Barta bounds for the even (1,2) level of charges 3 and 1 in a plane at R = 3

An electron in ℝ² has H = −½Δ − 3/r_A − 1/r_B in atomic units, with A and B fixed 3 apart. With ξ = (r_A+r_B)/3 and η = (r_B−r_A)/3, the even (1,2) state is f(ξ)g(η), where f has one node and g has 2 nodes. We enclose its energy E without any integral.

Bounds are rounded outwards (lower ones down, upper ones up). Gaps come from the printed bounds.

For E = −(2/9)p², 2r_Ar_B(H−E) acts on fg as the sum of
X = −(ξ²−1)∂² − ξ∂ + p²(ξ²−1) − 12ξ and Y = −(1−η²)∂² + η∂ + p²(1−η²) − 6η.
X's second eigenvalue α and Y's third β grow with p and cancel at this level, so α + β ≥ 0 at some p proves E ≥ −(2/9)p². Barta's inequality, applied between the nodes, keeps them within the ranges of Xf/f and Yg/g for trial functions with the right numbers of nodes. These ratios have poles unless Xf and Yg vanish at the nodes.

From below, take p = 1.922, t = (ξ−1)/(ξ+1) in [0,1), and f = (ξ+1)^(2.6218) e^(−1.922ξ)h(t). Then Xf/f has the term (3.844×3.1218 − 12)ξ ≥ 0.0001992, and the rest is −11.3891 − 5.5629t − [t(1−t)²h″ + (0.5 − 4.4444t − 3.7436t²)h′]/h. Put h = (t−0.11021)exp(∫v dt) with v ≈ 0.2022, which makes Xf vanish at 0.11021. That makes the rest
−6.9534 − 0.1973t + 0.4343t² − 0.0409t³,
whose turning and end values are −6.9534 at t = 0, −6.9763 at 0.23 and −6.7572 at 1. Adding the ξ term's 0.0001992, α ≥ −6.977.
Put g = (η−0.0043)(η−0.9055)exp(∫v dη) with v = ℓ + (η−0.0043)(η−0.9055)(−0.1425), where ℓ ≈ 1.1104 + 0.3250η has the least degree that makes Yg vanish at 0.0043 and 0.9055. Then Yg/g = 3.6941 − 6η − 3.6941η² − (1−η²)(1.6864 + 0.7242η − 0.1096η² − 0.1296η³ + 0.0203η⁴) + η(1.1098 + 0.4546η − 0.1425η²) − (−4.9941 − 5.6029η − 1.5593η² + 0.57η³), the last bracket coming from differentiating the factor (η−0.0043)(η−0.9055). That is
7.0018 − 0.0114η + 0.1158η² + 0.1412η³ − 0.1299η⁴ − 0.1296η⁵ + 0.0203η⁶,
whose turning and end values are 7.0078 at η = −1, 7.0050 at −0.91, 7.0151 at −0.50, 7.0016 at 0.05, 7.0498 at 0.76 and 7.0083 at 1. So β ≥ 7.001, α + β ≥ 0.024, and E ≥ −(2/9)(1.922)² ≥ −0.8210. Here and below, coefficients are shown rounded, but each step and value uses the exact ones.

From above, take p = 1.905, and f = (ξ+1)^(2.649) e^(−1.905ξ)h(t). Then Xf/f has the term (3.81×3.149 − 12)ξ ≤ −0.00231, and the rest is −11.4172 − 5.6927t − [t(1−t)²h″ + (0.5 − 4.322t − 3.798t²)h′]/h. Put h = (t−0.1125)exp(∫v dt) with v ≈ 0.1935, which makes Xf vanish at 0.1125. That makes the rest
−7.0695 − 0.3653t + 0.4228t² − 0.0374t³,
whose turning and end values are −7.0695 at t = 0, −7.1517 at 0.46 and −7.0495 at 1. Adding the ξ term's −0.00231, α ≤ −7.051.
Put g = (η−0.002)(η−0.905)exp(∫v dη) with v = ℓ + (η−0.002)(η−0.905)(−0.137), where ℓ ≈ 1.1078 + 0.3151η has the least degree that makes Yg vanish at 0.002 and 0.905. Then Yg/g = 3.6290 − 6η − 3.6290η² − (1−η²)(1.6660 + 0.6991η − 0.1105η² − 0.1204η³ + 0.0188η⁴) + η(1.1075 + 0.4393η − 0.137η²) − (−5.0168 − 5.5507η − 1.5088η² + 0.548η³)
= 6.9799 − 0.0409η + 0.0955η² + 0.1345η³ − 0.1292η⁴ − 0.1204η⁵ + 0.0188η⁶,
whose turning and end values are 6.9917 at η = −1, 6.9913 at −0.96, 7.0037 at −0.55, 6.9762 at 0.17, 6.9953 at 0.68 and 6.9382 at 1. So β ≤ 7.004, α + β ≤ −0.047, and E ≤ −(2/9)(1.905)² ≤ −0.806.

At p = 1.922, α's floor −6.977 becomes −9.22 with the node 0.11021 at 0.10021 and −7.47 with the node 0.11021 at 0.12021. At p = 1.922, β's floor 7.001 becomes 6.44 with the node 0.0043 at −0.0457, 6.72 with the node 0.0043 at 0.0543, 2.19 with the node 0.9055 at 0.8555, −3.13 with the node 0.9055 at 0.9555 and 6.73 without the coefficient −0.1425. Without (ξ+1)^(2.6218), Xf/f would fall like −10.078ξ and give no bound.

Tuning p, the nodes and the polynomials in the two exponents, of the listed degrees in t and η, gives these bounds on E. It starts from a fit to the finite-difference results below. The slack is how far the floors lie under α and β at the true p.
degrees | lower | upper | gap/(−E) | slack under α, β | time
1, 2 | −0.832 | −0.801 | 3.8% | 0.01, 0.2 | 0.1 s
1, 3 | −0.8186 | −0.8124 | 0.76% | 0.01, 0.007 | 0.2 s
2, 4 | −0.81751 | −0.81655 | 0.12% | 0.002, 0.005 | 0.1 s
2, 5 | −0.81721 | −0.81687 | 0.042% | 0.002, 0.001 | 0.1 s
3, 6 | −0.816955 | −0.816944 | 0.0013% | 1×10⁻⁵, 5×10⁻⁵ | 0.1 s
4, 8 | −0.8169507 | −0.8169494 | 0.00016% | 1×10⁻⁶, 6×10⁻⁶ | 0.2 s

Finite differences, uncertified, give E ≈ −0.816950 and α = −β ≈ −7.006, with f vanishing at t ≈ 0.111 and g vanishing at η ≈ 0.002 and 0.905.